27 particles with the Coulomb repulsion 1/r in a periodic 2D cell

27 identical classical particles lie in a periodic cell of area 27, which is a 1 : √3 rectangle. They and their images interact by v(r) = 1/r, in a uniform neutralizing background. Enclose e₀, the least value of the energy per particle e.

Bounds, including those on the frustration, are rounded outwards (lower ones down, upper ones up) after allowing for numerical error, which can move even a round value. Gaps come from the printed bounds.

The edges are 3.948, 6.839, and the wave exp(2πik·x) with indices (n₁ n₂) has k² = q/46.765, where q = 3n₁² + n₂². Take Ewald's split v = s + w with s = erfc(√π r)/r, and let a hat denote the Fourier transform. Then e = b + ½ Σ s(r) + ½ Σ m ŵ(k). The first sum is over a particle's partners and images, averaged over particles, and the second over k ≠ 0, with m = |Σ exp(2πik·x)|²/729. The constant is b = [−ŝ(0) − w(0)]/2 = −2. Both sums are nonnegative, so e₀ ≥ −2.0001.

A Bravais lattice fits if its reciprocal basis has integer indices with determinant ±27. The best found are:
basis | q | first three r (partners) | ½ Σ s | ½ Σ m ŵ | e, at most
(4 1) (1 7) | 49, 52 | 1.024 (2), 1.054 (2), 1.161 (2) | 0.020975 | 0.020975 | −1.95805
(3 4) (3 −5) | 43, 52 | 0.959 (2), 1.054 (2), 1.316 (2) | 0.02554 | 0.02554 | −1.9489
(1 6) (4 −3) | 39, 57 | 0.913 (2), 1.104 (2), 1.34 (2) | 0.0300 | 0.0300 | −1.9400
(2 −5) (3 6) | 37, 63 | 0.889 (2), 1.161 (2), 1.275 (2) | 0.03322 | 0.03322 | −1.9335
None of 304 numerical descents beats the first.

Following Delsarte and Yudin, move a function g(x) = Σ g_k cos(2πk·x)/27 from the first sum to the second. Both stay nonnegative if g lies below s summed over images and g_k ≥ −ŵ(k), and the bound rises by [g₀ − g(0)]/2. Linear programs find g, and Taylor bounds on boxes prove the inequality. Gaps are relative to the 0.0420 between b and the upper bound. Unused waves have g_k = 0, so their ½ Σ m ŵ is dropped, which is listed for the best trial on the same scale. The relaxed (dual) optimum can give an unused wave an impossible m ≤ −0.002, and the first with k² < 5.5 is named.
q up to | waves | lower bound | gap | dropped | violated | seconds
13 | 26 | −1.9966 | 92% | 50% | m(0 4) = −0.22 | 0.3
31 | 60 | −1.9827 | 59% | 50% | m(0 6) = −0.31 | 0.3
52 | 102 | −1.9716 | 32% | 7.5% | m(4 5) = −0.12 | 0.6
103 | 186 | −1.96025 | 5.2% | under 0.1% | m(6 1) = −0.22 | 0.5
157 | 294 | −1.95977 | 4.1% | under 0.1% | m(0 13) = −0.091 | 1.1
229 | 422 | −1.95975 | 4.0% | under 0.1% | m(8 7) = −0.13 | 1.1
So −1.95975 ≤ e₀ ≤ −1.95805.

Some waves of the best certificate, with m averaged over those related by symmetry (uncertified; 0 means zero within the solvers' tolerance):
indices | number | q | k | ŵ | ŵ + g_k | m, relaxed | m, trial
(0 1) | 2 | 1 | 0.146 | 4.88 | 4.95 | 0 | 0
(1 0) | 2 | 3 | 0.253 | 2.07 | 2.13 | 0 | 0
(0 2) | 2 | 4 | 0.292 | 1.58 | 1.63 | 0 | 0
(0 6) | 2 | 36 | 0.877 | 0.0318 | 0.0147 | 0 | 0
(3 3) | 4 | 36 | 0.877 | 0.0318 | 0.0153 | 0 | 0
(2 5) | 4 | 37 | 0.889 | 0.0290 | 0.0132 | 0 | 0
(1 6) | 4 | 39 | 0.913 | 0.0242 | 0.0102 | 0 | 0
(3 4) | 4 | 43 | 0.959 | 0.0169 | 0.0039 | 0 | 0
(2 6) | 4 | 48 | 1.013 | 0.0110 | 0.00068 | 0 | 0
(4 0) | 2 | 48 | 1.013 | 0.0110 | 0 | 0.025 | 0
(0 7) | 2 | 49 | 1.024 | 0.0101 | 0 | 0.013 | 0
(4 1) | 4 | 49 | 1.024 | 0.0101 | 0 | 0.042 | 0.50
(1 7) | 4 | 52 | 1.054 | 0.00779 | 0 | 0.35 | 0.50
(3 5) | 4 | 52 | 1.054 | 0.00779 | 0 | 0.35 | 0
(4 2) | 4 | 52 | 1.054 | 0.00779 | 0 | 0.29 | 0
(4 3) | 4 | 57 | 1.104 | 0.00512 | 0 | 0.16 | 0
(2 7) | 4 | 61 | 1.142 | 0.00368 | 0 | 0.11 | 0
(3 6) | 4 | 63 | 1.161 | 0.00312 | 0 | 0.059 | 0.50
(0 8) | 2 | 64 | 1.170 | 0.00288 | 0 | 0.12 | 0
(4 4) | 4 | 64 | 1.170 | 0.00288 | 0 | 0.055 | 0
(5 8) | 4 | 139 | 1.724 | 8.99×10⁻⁶ | 0.00020 | 0 | 0.50
Over all waves, and from unrounded values, the trial's ½ Σ (ŵ + g_k) m is 13% of the gap, with 12% from (5 8), and its pairs' s − g is the rest.

The infinite triangular crystal has e = −1.960516. This cell provably frustrates it, by between 0.00076 and 0.0025 per particle.